Thermal correlation of the spin-½ XXZ model on the dual bow-tie lattice with two types of bond at T = 12

The infinite dual bow-tie lattice has sites A, B and C in each cell (x,y). With a bare letter meaning cell 0, the bonds of type 1 are the translates of A–B, A–B(1,0) and A–C(0,−1); those of type 2 are the translates of B–C and B–C(−1,0). Each site has Pauli matrices X, Y, Z, and H is the sum of XᵢXⱼ + YᵢYⱼ + 4 ZᵢZⱼ over bonds of type 1 and (1/4) XᵢXⱼ + (1/4) YᵢYⱼ + ZᵢZⱼ over bonds of type 2. Bound ⟨Z₁Z₂⟩, where spin 1 is on A and spin 2 is on B, in any equilibrium state at temperature T = 12 that has all of H's symmetries.

Bounds are rounded outwards (lower ones down, upper ones up), unless marked "about". Gaps come from the printed numbers.

In equilibrium no local operator a can lower the free energy, which gives the energy–entropy balance ⟨a†[H,a]⟩/T ≥ ⟨a†a⟩ ln(⟨a†a⟩/⟨aa†⟩). The right side is convex, and so at least its tangent (1 + t)⟨a†a⟩ − c⟨aa†⟩ whenever c ≥ eᵗ.

Number the nearby sites 3 = B(1,0), 4 = C(0,−1), 5 = A(−1,0), 6 = C, 7 = C(−1,0). Then [H, X₁] = −2iZ₁Y₂ + 8iY₁Z₂ − 2iZ₁Y₃ + 8iY₁Z₃ − 2iZ₁Y₄ + 8iY₁Z₄ and [H, Z₁] = −2iY₁X₂ + 2iX₁Y₂ − 2iY₁X₃ + 2iX₁Y₃ − 2iY₁X₄ + 2iX₁Y₄, and so on. Symmetry, with complex conjugation, reduces the averages needed below to m₁ = ⟨Z₁Z₂⟩, m₂ = ⟨X₁X₂⟩, m₃ = ⟨X₂X₆⟩, m₄ = ⟨Z₂Z₆⟩, m₅ = ⟨Z₁Z₅⟩, m₆ = ⟨Z₁Z₆⟩, m₇ = ⟨Z₁Z₇⟩, m₈ = ⟨X₁X₄⟩, m₉ = ⟨Z₁Z₄⟩, m₁₀ = ⟨Z₂Z₃⟩ and m₁₁ = ⟨Z₂Z₄⟩. Each inequality is scaled to whole numbers.

For a lower bound:
a = X₂ + iZ₁Y₂ has ⟨a†a⟩ = 2 − 2m₁, ⟨aa†⟩ = 2 + 2m₁ and ⟨a†[H,a]⟩ = 16 − 32m₁ − 16m₂ − 2m₃ − 8m₄ + 16m₅ + 4m₆ + 4m₇ − 4m₈, and with t = 2, c = 15/2 gives 62 + 110m₁ − 8m₂ − m₃ − 4m₄ + 8m₅ + 2m₆ + 2m₇ − 2m₈ ≥ 0.
As no m exceeds 1 in size, m₁ ≥ −89/110, about −0.809.

For an upper bound:
a = X₂ − iZ₁Y₂ has ⟨a†a⟩ = 2 + 2m₁, ⟨aa†⟩ = 2 − 2m₁ and ⟨a†[H,a]⟩ = −16 − 32m₁ − 8m₂ − 2m₃ − 8m₄ − 16m₅ − 4m₆ − 4m₇ − 4m₈, and with t = 1/4, c = 9/7 gives −53 − 325m₁ − 28m₂ − 7m₃ − 28m₄ − 56m₅ − 14m₆ − 14m₇ − 14m₈ ≥ 0.
a = X₂ + X₁ − iY₁Z₂ − iZ₁Y₂ has ⟨a†a⟩ = 4 + 4m₁, ⟨aa†⟩ = 4 − 4m₁ + 8m₂ and ⟨a†[H,a]⟩ = −24 − 56m₁ − 16m₂ − 4m₃ − 8m₄ − 16m₅ − 4m₆ − 4m₇ − 8m₈ − 16m₉ − 16m₁₀ − 16m₁₁, and with t = 1/2, c = 5/3 gives −4 − 52m₁ + 36m₂ − m₃ − 2m₄ − 4m₅ − m₆ − m₇ − 2m₈ − 4m₉ − 4m₁₀ − 4m₁₁ ≥ 0.
The positive operator (1 + Z₂Z₇)(1 + Z₁Z₇) gives 1 + m₁ + m₄ + m₇ ≥ 0.
The positive operator (1 + Z₂Z₆)(1 + Z₁Z₆) gives 1 + m₁ + m₄ + m₆ ≥ 0.
The positive operator (1 − Z₂Z₅)(1 + Z₁Z₅) gives 1 − 2m₁ + m₅ ≥ 0.
Added with weights 3, 2, 42, 42, 167, these make 84 − 1329m₁ − 12m₂ − 23m₃ − 4m₄ − 9m₅ − 2m₆ − 2m₇ − 46m₈ − 8m₉ − 8m₁₀ − 8m₁₁ ≥ 0. As no m exceeds 1 in size, m₁ ≤ 206/1329, about 0.155.

Imposing this for every a on k connected sites, at 12 equally spaced t up to ±1.375, with stationarity and positive density matrices on k + 1 sites, is a semidefinite program. Gaps are relative to the size of a 14-site cluster's uncertified −0.32.
k | shapes of k sites | unknown averages | m₁ ≥ | m₁ ≤ | gap | time
1 | 3 | 6 | −1.000 | 0.394 | 436% | 0.2 s
2 | 3 | 20 | −0.663 | −0.057 | 189% | 0.4 s
3 | 8 | 216 | −0.514 | −0.178 | 105% | 11 s

At k = 3, the range is [−1.000, 1.000] without the balance inequalities, [−0.975, −0.156] with only the negative t, [−0.514, −0.149] with only the positive t, and [−0.560, −0.173] with four t up to ±1.125. Leaving out stationarity changes neither end by as much as 0.001. At other temperatures, with the t spaced to suit, it is [−0.092, −0.075] at T = 48, [−0.207, −0.131] at T = 24, [−0.923, −0.161] at T = 6 and [−0.983, −0.115] at T = 3.